Which of P, Q, G, T1 and T2 are needed: 6 electrons in 6 orbitals of formamidine with its N1–C bond stretched to 2.75 Å

Formamidine (CH₄N₂, SMILES NC=N, with its heavy atoms numbered from the left), with its N1–C bond stretched from 1.36 to 2.75 Å. Bond lengths in Å: C–N3 1.26; C–H6 1.08. We keep 6 electrons in 6 localized RHF/6-31G* orbitals, and freeze the other 18. Filled in the mean field: 1 = σ(C–H6), 2 = σ(N1–C), 3 = π(C–N3). Empty: 4 = π*(C–N3), 5 = σ*(N1–C–N3), 6 = σ*(C–H6).

H = Σ h_pq E_pq + ½ Σ (pq|rs)(E_pq E_rs − δ_qr E_ps), where E_pq = a_p†a_q + b_p†b_q, and a and b annihilate up and down electrons. Our bounds are for this finite model, defined by these rounded integrals, with h_pq = h_qp, (pq|rs) = (qp|rs) = (rs|pq) and all others zero. Repulsion integrals under 8 were replaced by their mean field. All energies are in millihartree.
h11 = −2751, h22 = −2074, h33 = −2207, h44 = −2030, h55 = −2037, h66 = −1770, h12 = 6, h15 = −11, h16 = −225, h23 = 2, h25 = 236, h26 = −26, h34 = −225, h45 = 1, h46 = −5, h56 = 50
(11|11) = 702, (11|22) = 270, (11|33) = 368, (11|44) = 440, (11|55) = 393, (11|66) = 636, (22|22) = 534, (22|33) = 229, (22|44) = 256, (22|55) = 407, (22|66) = 259, (33|33) = 522, (33|44) = 505, (33|55) = 359, (33|66) = 348, (44|44) = 536, (44|55) = 400, (44|66) = 407, (55|55) = 463, (55|66) = 368, (66|66) = 639
(12|12) = 18, (13|13) = 18, (14|14) = 40, (15|15) = 32, (16|16) = 149, (25|25) = 129, (26|26) = 17, (34|34) = 151, (35|35) = 10, (36|36) = 9, (45|45) = 18, (46|46) = 22, (56|56) = 25
(11|12) = −34, (11|15) = 23, (11|16) = 37, (11|25) = −102, (11|26) = 43, (11|34) = 111, (11|56) = 26, (22|12) = 24, (22|15) = −15, (22|16) = 34, (22|25) = 113, (22|26) = −36, (22|34) = 42, (22|56) = −29, (33|15) = 9, (33|16) = 66, (33|25) = −83, (33|34) = −54, (33|56) = 37, (44|16) = 93, (44|25) = −99, (44|56) = 34, (55|12) = 17, (55|15) = −13, (55|16) = 83, (55|25) = −22, (55|26) = −15, (55|34) = 51, (66|12) = −37, (66|15) = 21, (66|16) = −18, (66|25) = −89, (66|26) = 47, (66|34) = 94, (66|56) = 26
(12|15) = −20, (12|16) = 24, (12|56) = −11, (13|14) = 26, (13|36) = 11, (13|46) = 17, (14|24) = 8, (14|36) = 17, (14|46) = 27, (15|16) = −8, (15|56) = 19, (16|25) = −33, (16|26) = −21, (16|34) = 38, (16|56) = 10, (24|45) = −9, (25|26) = −24, (25|34) = −24, (25|56) = −26, (36|46) = 14

We want the energy E of the lowest singlet to within 2. In which order should the standard conditions be added, and which make others redundant? The variational 2-RDM (two-electron reduced density matrix) lower bound, or bootstrap, is a semidefinite program. Its unknowns are the one- and two-body moments (expectation values), and it minimizes ⟨H⟩ under conditions that the true state meets. The moments that it finds, the minimizer, need not be those of any state. They can be taken real, and averaged over spin rotations. They obey the sum rules ⟨N⟩ = 6, ⟨E_pq N⟩ = 6⟨E_pq⟩ and ⟨S²⟩ = 0, with ⟨b_p†a_q S₊⟩ = 0 since S₊ = Σ a_p†b_p annihilates a singlet. The usual conditions are ⟨O†O⟩ ≥ 0 for every O that removes two electrons (the P condition), adds two (Q) or moves one (G), and each splits into a singlet and a triplet block by the spin of O. We start with P alone. We leave aside doublet T2, which is by far the largest block. At each step we try several further conditions, and keep the cheapest that meets the target, or else the cheapest that gains at least half as much as the best.

For orbital 1, say, α1 = a1†a1, β1 = b1†b1, α1′ = 1 − α1, n1 = E11, m1 = 2 − n1, S1 is its spin, and z1, s1 and d1 project on zero, single and double occupation. A configuration lists the number of electrons in each orbital. The upper bound comes from a truncated configuration-interaction (CI) trial state, here multireference CISD (up to two electrons moved from 222000 or 220200), at −8981.757. Its main configurations, with their weights rounded down, are 222000 92.4%, 220200 3.7%, 202020 1.9%, 022002 0.61%, 212010 0.23%, 202011 0.23%. We build several such states with the help of full CI, which is affordable here, and pick one with a small error. Full CI also guides the search, by showing how much is left to gain. Numbers are computed in floating point unless they are called proved. Proved bounds are rounded outwards. Unproved energies and gains can be off by 1 in their last digit, as we round them so that they add up. Working uses the printed numbers, an expectation value given without working uses the unrounded moments, and a 0 may be a small number rounded.

Step 1. P alone gives −10946.850, which leaves a gap of 1965.093. We show a few of the moments, rounded, in units of 10⁻³. We mostly pick ones that differ a lot from the trial state's, or that a test below depends on.
moment | meaning | trial state | minimizer
m1 | holes in σ(C–H6) | 19 | −895
m3 | holes in π(C–N3) | 80 | 2000
z1 | σ(C–H6) empty | 7 | −1850
m1m2 | holes in σ(C–H6) times holes in σ(N1–C) | 2 | 5630
S1·S2 | spin correlation of σ(C–H6) and σ(N1–C) | 0 | −1822
E21 | an electron from σ(C–H6) to σ(N1–C) | −2 | −108
E52 | an electron from σ(N1–C) to σ*(N1–C–N3) | −57 | 884
Against the trial state, the minimizer changes the terms of H that move no electrons by −1233.23. Among the others, it saves most on moving an electron from σ(N1–C) to σ*(N1–C–N3) (−482.88).

To find the numbered tests, we scan thousands of simple inequalities at the minimizer, and pick a few that it breaks, favouring short ones with a large estimated gain.

(1) This tests a diagonal element of Q on σ(C–H6), with u = a1†b1†.
⟨u†u⟩ = ⟨α1′β1′⟩ = −1850, which is impossible. The trial state gives 7.4.

(2) X = n6 − m1, the electrons in σ(C–H6) and σ*(C–H6) less 2, takes integer values, so X² ≥ X.
⟨X⟩ = ⟨n6 − m1⟩ = 72 − (−895) = 967
⟨X²⟩ = ⟨m1 + n6 + 2 z1 + 2 d6 − 2 m1n6⟩ = −895 + 72 + 2(−1850) + 2(1) − 2(2) = −4525
⟨½X(X − 1)⟩ = ½(−4525) − ½(967) = −2746, which is impossible. The trial state gives 2.9.

Erdahl's T1 condition is ⟨O†O + OO†⟩ ≥ 0 for any sum O of products of three annihilators. The three-body terms cancel. T2 is like T1, but for products of a creator followed by two annihilators. Doublet or quartet limits O to that spin.
A condition's cost is its number of Lagrange multipliers: one for an equation or inequality, and r(r + 1)/2 for each spin block with r rows, which makes 2034 for P, Q and G. Its least eigenvalue is that of its matrix at the current minimizer, in the moments' units, with a row for each distinct product of operators. Its gain is the rise in the bound when we add it and solve again.
condition | cost | least eigenvalue | gain
singlet Q | 231 | −1994 | 1789.396
triplet Q | 120 | −500 | 889.571
singlet G | 666 | −5988 | 1934.339
triplet G | 666 | −2994 | 1725.277
doublet T1 | 2485 | −1997 | 1931.133
quartet T1 | 210 | −500 | 894.250
quartet T2 | 4095 | −2994 | 1914.975
We keep singlet Q, and the gap falls to 175.697.

Step 2.
moment | meaning | trial state | minimizer
m3 | holes in π(C–N3) | 80 | 234
m1m3 | holes in σ(C–H6) times holes in π(C–N3) | 4 | 302
E43 | an electron from π(C–N3) to π*(C–N3) | 24 | 61
E31² | a pair from σ(C–H6) to π(C–N3) | 9 | 30
E41E13 | electrons from σ(C–H6) to π*(C–N3) and from π(C–N3) to σ(C–H6) | −1 | 801
With K = n4 + n5 + n6 electrons excited, ⟨K(K − 1)⟩/⟨K⟩ would be 1 for double excitations alone. It is 1.05 in the trial state and 2.94 in the minimizer, whose excitations come in larger bunches.

(3) An orbital that is empty or doubly occupied acts as a spin ½ (Anderson's pseudospin), which adding a pair flips. W = ¼[(n1 − 1)(n3 − 1) + (E13² + E31²)] is a product of the pseudospins of σ(C–H6) and π(C–N3). It is ¼ or −¾ if neither is singly occupied, and otherwise 0. So W ≤ ¼(1 − s1).
⟨¼(1 − s1) − W⟩ = ⟨¼ m3 + ½ z1 − ¼ m1m3 − ½ E31²⟩ = ¼(234) + ½(33) − ¼(302) − ½(30) = −15.5, which is impossible. The trial state gives 18.6.

(4) This tests the amplitude for moving an electron from π(C–N3) to π*(C–N3) with the Q operators u = b1†b3†, v = b1†b4† and w = b3†b5†.
⟨u†u⟩ = ⟨β1′β3′⟩ = 88
⟨v†v⟩ = ⟨β1′β4′⟩ = ⟨β1′ − β1′β4⟩ = 38 − 53 = −15, which is already impossible
⟨w†w⟩ = ⟨β3′β5′⟩ = ⟨β3′ − β3′β5⟩ = 117 − 59 = 58
⟨u†v⟩ = ⟨−b4†b3β1′⟩ = −267
⟨u†w⟩ = ⟨b5†b1β3′⟩ = 124
⟨v†w⟩ = ⟨b3†b5†b4b1⟩ = −33
For O = 2u + 2v − w, ⟨O†O⟩ = 4(88) + 4(−15) + 58 + 8(−267) − 4(124) − 4(−33) = −2150, which is impossible. The trial state gives 67.

condition | cost | least eigenvalue | gain
triplet Q | 120 | −275 | 60.852
singlet G | 666 | −853 | 162.511
triplet G | 666 | −168 | 67.423
doublet T1 | 2485 | −422 | 160.311
quartet T1 | 210 | −309 | 94.198
quartet T2 | 4095 | −446 | 162.476
We keep quartet T1, and the gap falls to 81.499.

Step 3.
moment | meaning | trial state | minimizer
d4 | π*(C–N3) doubly occupied | 39 | 71
m1n6 | holes in σ(C–H6) times electrons in σ*(C–H6) | 30 | 106
m2n4 | holes in σ(N1–C) times electrons in π*(C–N3) | 5 | 146
m3n5 | holes in π(C–N3) times electrons in σ*(N1–C–N3) | 5 | 148
E61E52 | electrons from σ(C–H6) to σ*(C–H6) and from σ(N1–C) to σ*(N1–C–N3) | 66 | 528
⟨K(K − 1)⟩/⟨K⟩ is 3.08, against 1.05 in the trial state.

(5) This tests the amplitude for moving two electrons from σ(C–H6) and σ(N1–C) to σ*(N1–C–N3) and σ*(C–H6) with the T1 operators u = a1a2b6, v = b1a2a6 and w = a5a6b6, writing (u,v) for ⟨u†v + vu†⟩.
(u,u) = ⟨α1α2β6 + α1′α2′β6′⟩ = ⟨β6 + α1′α2′ − α1′β6 − α2′β6⟩ = 28 + 17 − 26 − 22 = −3, which is already impossible
(v,v) = ⟨β1α2α6 + β1′α2′α6′⟩ = ⟨α6 + β1′α2′ − β1′α6 − α2′α6⟩ = 28 + 20 − 26 − 18 = 4
(w,w) = ⟨α5α6β6 + α5′α6′β6′⟩ = ⟨1 − α5 − α6 − β6 + α5α6 + α5β6 + α6β6⟩ = 1000 − 54 − 28 − 28 + 19 + 22 + 29 = 960
(u,v) = ⟨−a1†b6†b1a6⟩ = −1
(u,w) = ⟨a5†a6†a2a1⟩ = −130
(v,w) = ⟨a5†b6†b1a2⟩ = 134
For O = 6u − 5v + w, (O,O) = 36(−3) + 25(4) + 960 − 60(−1) + 12(−130) − 10(134) = −1888, which is impossible. The trial state gives 735.

(6) The spin of σ*(C–H6) can couple to π*(C–N3) only while that holds one electron, and S4·S6 is −¾ in a singlet and ¼ in a triplet. So S4·S6 ≥ −¾ s4.
⟨¾ s4 + S4·S6⟩ = ¾(−41) + (−9) ≈ −40, which is impossible. The trial state gives 1.

condition | cost | least eigenvalue | gain
triplet Q | 120 | −1.9 | 0.621
singlet G | 666 | −334 | 70.836
triplet G | 666 | −44 | 12.320
doublet T1 | 2485 | −86 | 66.113
quartet T2 | 4095 | −96 | 68.301
The last addition has cut the gain of triplet Q from 60.852 to 0.621. We keep singlet G, and the gap falls to 10.663.

Step 4. The unit is now 10⁻⁴.
moment | meaning | trial state | minimizer
m1m3 | holes in σ(C–H6) times holes in π(C–N3) | 37 | 486
m3n6 | holes in π(C–N3) times electrons in σ*(C–H6) | 38 | 469
S2·S5 | spin correlation of σ(N1–C) and σ*(N1–C–N3) | −32 | −99
E61² | a pair from σ(C–H6) to σ*(C–H6) | −1570 | −2115
E41E63 | electrons from σ(C–H6) to π*(C–N3) and from π(C–N3) to σ*(C–H6) | −361 | −1669
Against the trial state, the minimizer changes the terms of H that move no electrons by +16.76. Among the others, it saves most on moving a pair from σ(C–H6) to σ*(C–H6) (−8.13), then two electrons from σ(C–H6) and π(C–N3) to π*(C–N3) and σ*(C–H6) (−4.81), then an electron from σ(N1–C) to σ*(N1–C–N3) (−3.42).
⟨K(K − 1)⟩/⟨K⟩ is 2.28, against 1.05 in the trial state.

(7) This tests the amplitude for moving a pair from π(C–N3) to π*(C–N3) with the T2 operators u = b1†a1a6, v = b3†a1a4 and w = b4†a1a3.
(u,u) = ⟨α1β1′α6 + α1′β1α6′⟩ = ⟨α1′ − α1′β1′ − α1′α6 + β1′α6⟩ = 139 − 154 − 135 + 122 = −28, which is already impossible
(v,v) = ⟨α1β3′α4 + α1′β3α4′⟩ = ⟨α1′ − α1′β3′ − α1′α4 + β3′α4⟩ = 139 − 131 − 113 + 376 = 271
(w,w) = ⟨α1α3β4′ + α1′α3′β4⟩ = ⟨1 − α1′ − α3′ − β4 + α1′α3′ + α1′β4 + α3′β4⟩ = 10000 − 139 − 416 − 404 + 113 + 122 + 376 = 9652
(u,v) = ⟨−a6†b3†b1a4⟩ = 18
(u,w) = ⟨−a6†b4†b1a3⟩ = 651
(v,w) = ⟨−a4†b4†b3a3⟩ = 1967
For O = 4u + 4v − w, (O,O) = 16(−28) + 16(271) + 9652 + 32(18) − 8(651) − 8(1967) = −6828, which is impossible. The trial state gives 1833.

(8) This tests the spins and occupations of σ(N1–C) and σ*(N1–C–N3) with the G operators u = b2†a2 and v = b5†a5.
⟨u†u⟩ = ⟨α2β2′⟩ = ⟨β2′ − α2′β2′⟩ = 260 − 281 = −21, which is already impossible
⟨v†v⟩ = ⟨α5β5′⟩ = ⟨α5 − α5β5⟩ = 262 − 272 = −10, which is already impossible
⟨u†v⟩ = ⟨−a2†b5†b2a5⟩ = −66
For O = u + v, ⟨O†O⟩ = −21 + (−10) + 2(−66) = −163, which is impossible. The trial state gives 16.9.

condition | cost | least eigenvalue | gain
triplet Q | 120 | −11 | 0.272
triplet G | 666 | −248 | 4.516
doublet T1 | 2485 | −217 | 8.291
quartet T2 | 4095 | −267 | 8.102
We keep triplet G, and the gap falls to 6.147.

Step 5.
moment | meaning | trial state | minimizer
z1 | σ(C–H6) empty | 74 | 115
m1m2 | holes in σ(C–H6) times holes in σ(N1–C) | 16 | 143
m1n5 | holes in σ(C–H6) times electrons in σ*(N1–C–N3) | 32 | 181
m3n4 | holes in π(C–N3) times electrons in π*(C–N3) | 1570 | 1701
E61² | a pair from σ(C–H6) to σ*(C–H6) | −1570 | −1804
⟨K(K − 1)⟩/⟨K⟩ is 1.44, against 1.05 in the trial state.

(9) This tests the amplitude for moving two electrons from σ(C–H6) and π*(C–N3) to π(C–N3) and σ*(C–H6) with the T1 operators u = b1a3a4, v = a1b2a6 and w = a3b3a6.
(u,u) = ⟨β1α3α4 + β1′α3′α4′⟩ = ⟨α4 + β1′α3′ − β1′α4 − α3′α4⟩ = 433 + 47 − 47 − 428 = 5
(v,v) = ⟨α1β2α6 + α1′β2′α6′⟩ = ⟨α6 + α1′β2′ − α1′α6 − β2′α6⟩ = 126 + 39 − 112 − 47 = 6
(w,w) = ⟨α3β3α6 + α3′β3′α6′⟩ = ⟨α6 + α3′β3′ − α3′α6 − β3′α6⟩ = 126 + 418 − 35 − 32 = 477
(u,v) = 0
(u,w) = ⟨−a6†b3†b1a4⟩ = 91
(v,w) = ⟨a3†b3†b2a1⟩ = 52
For O = 4u + 2v − w, (O,O) = 16(5) + 4(6) + 477 + 16(0) − 8(91) − 4(52) = −355, which is impossible. The trial state gives 137.

(10) This tests the amplitude for moving two electrons from σ(C–H6) and π*(C–N3) to π(C–N3) and σ*(C–H6) with the T2 operators u = b1†a1a6, v = b2†a3a4 and w = b3†a1a4.
(u,u) = ⟨α1β1′α6 + α1′β1α6′⟩ = ⟨α1′ − α1′β1′ − α1′α6 + β1′α6⟩ = 126 − 115 − 112 + 105 = 4
(v,v) = ⟨β2′α3α4 + β2α3′α4′⟩ = ⟨α3′ − β2′α3′ + β2′α4 − α3′α4⟩ = 439 − 29 + 28 − 428 = 10
(w,w) = ⟨α1β3′α4 + α1′β3α4′⟩ = ⟨α1′ − α1′β3′ − α1′α4 + β3′α4⟩ = 126 − 47 − 43 + 423 = 459
(u,v) = 0
(u,w) = ⟨−a6†b3†b1a4⟩ = 91
(v,w) = ⟨−a3†b3†b2a1⟩ = −52
For O = 4u − 2v − w, (O,O) = 16(4) + 4(10) + 459 − 16(0) − 8(91) + 4(−52) = −373, which is impossible. The trial state gives 151.

condition | cost | least eigenvalue | gain
triplet Q | 120 | −8.1 | 0.165
doublet T1 | 2485 | −47 | 4.114
quartet T2 | 4095 | −50 | 3.991
We keep doublet T1, and the gap falls to 2.033.

We stop here, at our limit of five steps.

The bound falls short of the target.

T2′ extends T2 by letting each of its two squares add its own single annihilators, on any of the same orbitals, to O.
We are left with singlet P, triplet P, singlet Q, quartet T1, singlet G, triplet G and doublet T1, which cost 4609 and leave 2.033. For comparison, P, Q and G leave 6.621, and all nine blocks leave 1.745. Adding all of T2′ to those, at a cost of 30201, would leave 1.103.

For the conditions that we kept, the Lagrange multipliers write H as a constant plus terms with nonnegative expectation values (a sum-of-squares certificate, too long to print). Rounding them and the trial state, checking in exact arithmetic and rounding the result outwards proves −8983.791 ≤ E ≤ −8981.757.
Evaluating the certificate in the trial state shows where the remaining gap is, rounded so as to add up: 0.209 in singlet P, 0.013 in triplet P, 0.204 in singlet Q, 0.922 in singlet G, 0.105 in triplet G and 0.580 in doublet T1. The other condition has under 0.001. Full CI gives −8982.773, so 1.016 of the gap is the trial state's own error.